The monomer–dimer gas on a two-dimensional net with coordination 3, 4, 5 and 6

The infinite net has sites A to E in each cell (r₁,r₂). The bonds are A–B, A–C, A–C(0,−1), A–D, A–D(0,−1), B–C(−1,0), B–D, B–D(0,−1), C–D, C–E, C–E(0,−1), D–E(−1,0) and their translates, where a bare letter means cell 0. Dimers cover bonds, no two sharing a site, with activity z = 1. Bound the pressure p = lim (ln Z)/N per site.

Bounds are rounded outwards (lower ones down, upper ones up). Gaps and percentages come from the printed numbers.

By Heilmann–Lieb the matching polynomial's roots are real, with squares x ≤ 4(6 − 1) = 20. So p is the mean of g(x) = ½ ln(1 + x), whose derivatives alternate in sign. By Godsil, ⟨xᵏ⟩ counts closed walks of length 2k on the tree of self-avoiding paths.

From A, the paths of 1, 2, … steps number 5, 23, 73, 275, 960, and the closed walks of 2, 4, … steps 5, 5² + 3 + 4×5 = 48, 5³ + 2×5×23 + 3² + 4×5² + 73 = 537, then 6432 and 80147.
From B, the paths of 1, 2, … steps number 4, 19, 69, 246, 862, and the closed walks of 2, 4, … steps 4, 4² + 4 + 3×5 = 35, 4³ + 2×4×19 + 4² + 3×5² + 69 = 376, then 4421 and 54628.
From C, the paths of 1, 2, … steps number 6, 20, 82, 280, 996, and the closed walks of 2, 4, … steps 6, 6² + 2×4 + 3 + 5 + 2×2 = 56, 6³ + 2×6×20 + 2×4² + 3² + 5² + 2×2² + 82 = 612, then 7236 and 89592.
From D, the paths of 1, 2, … steps number 6, 21, 81, 278, 1002, and the closed walks of 2, 4, … steps 6, 6² + 2×4 + 2×3 + 5 + 2 = 57, 6³ + 2×6×21 + 2×4² + 2×3² + 5² + 2² + 81 = 628, then 7443 and 92128.
From E, the paths of 1, 2, … steps number 3, 15, 55, 209, 720, and the closed walks of 2, 4, … steps 3, 3² + 3×5 = 24, 3³ + 2×3×15 + 3×5² + 55 = 247, then 2840 and 34669.
With four rings of 3 bonds per cell, the mean first departs from that on the tree of all non-reversing paths at k = 3: 2424/5 − 6×4/5 = 480.

For k = 0, 1, …, the moments mₖ = ⟨xᵏ⟩ begin 1, 24/5, 44, 480, 28372/5, 351164/5, 4477528/5, 11658992. The means of (20 − x)xᵏ begin 76/5, 52, 400, 19628/5, 216276/5, 2545752/5.

A Gauss, Radau or Lobatto rule replaces the spectrum by a few weighted nodes with the same moments up to order K, fixing none, one or both ends of x's range as nodes. The others are the roots of a polynomial that is orthogonal under the weight which vanishes at those ends. The rule integrates a Hermite interpolant of g, whose remainder has one sign, so rules with a node at 0 give lower bounds and the others upper bounds.
K = 1: Lobatto gives (19/25) g(0) + (6/25) g(20), so p ≥ 0.365.
   Gauss gives g(24/5), so p ≤ 0.879.
K = 2: Radau gives (131/275) g(0) + (144/275) g(55/6), so p ≥ 0.607.
   Radau gives 0.9168 g(65/19) + (131/1575) g(20) ≈ 0.681 + 0.127, so p ≤ 0.808.
K = 3: Lobatto gives (211/500) g(0) + 0.54925 g(100/13) + (23/800) g(20) ≈ 0 + 0.5939 + 0.0438, so p ≥ 0.637.
   Gauss, from the roots of 131x² − 1680x + 2300, gives 0.6661 g(1.558) + 0.3339 g(11.27) ≈ 0.313 + 0.419, so p ≤ 0.732.
K = 4: Radau, from the roots of 575x² − 9558x + 30115, gives 0.3167 g(0) + 0.4492 g(4.224) + 0.2341 g(12.40) ≈ 0 + 0.371 + 0.304, so p ≥ 0.675.
   Radau, from the roots of 5275x² − 60733x + 68955, gives 0.61756 g(1.277) + 0.37255 g(10.24) + 0.0098897 g(20) ≈ 0.254 + 0.451 + 0.015, so p ≤ 0.720.
K = 5: Lobatto, from the roots of 68955x² − 1060985x + 2955851, gives 0.2933 g(0) + 0.4355 g(3.653) + 0.2680 g(11.73) + 0.003236 g(20) ≈ 0 + 0.3348 + 0.3409 + 0.0049, so p ≥ 0.680.
   Gauss, from the roots of 47683x³ − 964381x² + 4700135x − 3015724, gives 0.49342 g(0.75389) + 0.329636 g(6.4358) + 0.176948 g(13.035) ≈ 0.1386 + 0.3307 + 0.2337, so p ≤ 0.703.
K = 6: Radau, from the roots of 753931x³ − 18143967x² + 122451635x − 199348718, gives 0.24093 g(0) + 0.37076 g(2.391) + 0.25045 g(8.219) + 0.13786 g(13.46) ≈ 0 + 0.226 + 0.278 + 0.184, so p ≥ 0.688.
   Radau, from the roots of 10837322x³ − 205900029x² + 915306995x − 511772591, gives 0.4645 g(0.6513) + 0.3298 g(5.760) + 0.20465 g(12.587) + 0.001085 g(20) ≈ 0.1165 + 0.3151 + 0.2670 + 0.0017, so p ≤ 0.701.

Gaps are relative to the last row's midpoint, p ≈ 0.693, and some odd K are skipped.
K | p ≥ | p ≤ | gap/p
6 | 0.688 | 0.701 | 1.9%
7 | 0.6899 | 0.6960 | 0.88%
8 | 0.6920 | 0.6953 | 0.48%
10 | 0.69299 | 0.69395 | 0.14%
12 | 0.69327 | 0.69356 | 0.042%
These rules and 12 exact moments took 1 s. The Mayer series begins 12/5 − 11 + 80 − 7093/10 ≈ −637.9, with growing terms. Over a range of z, K = 8 gives:
z | p ≥ | p ≤
1/4 | 0.328387 | 0.328428
1/2 | 0.49182 | 0.49233
1 | 0.6920 | 0.6953
2 | 0.921 | 0.935
4 | 1.172 | 1.207
10 | 1.522 | 1.608

The covered share of the sites is ρ = ⟨zx/(1 + zx)⟩. Its derivatives in x alternate too, and the rules without the top node are Padé approximants. These are the first few.
ρ ≤ 24z/(5 + 24z) ≤ 0.8276
ρ ≥ 144z/(30 + 275z) ≥ 0.4721
ρ ≤ (3144z + 11500z²)/(655 + 8400z + 11500z²) ≤ 0.7125
ρ ≥ (13800z + 102892z²)/(2875 + 47790z + 150575z²) ≥ 0.5798
ρ ≤ (1144392z + 12654884z² + 15078620z³)/(238415 + 4821905z + 23500675z² + 15078620z³) ≤ 0.6618
K = 12 gives 0.6300 ≤ ρ ≤ 0.6320. The Bethe approximation, which ignores rings, gives p ≈ 0.6950, and that lies 0.21% of p above the upper bound.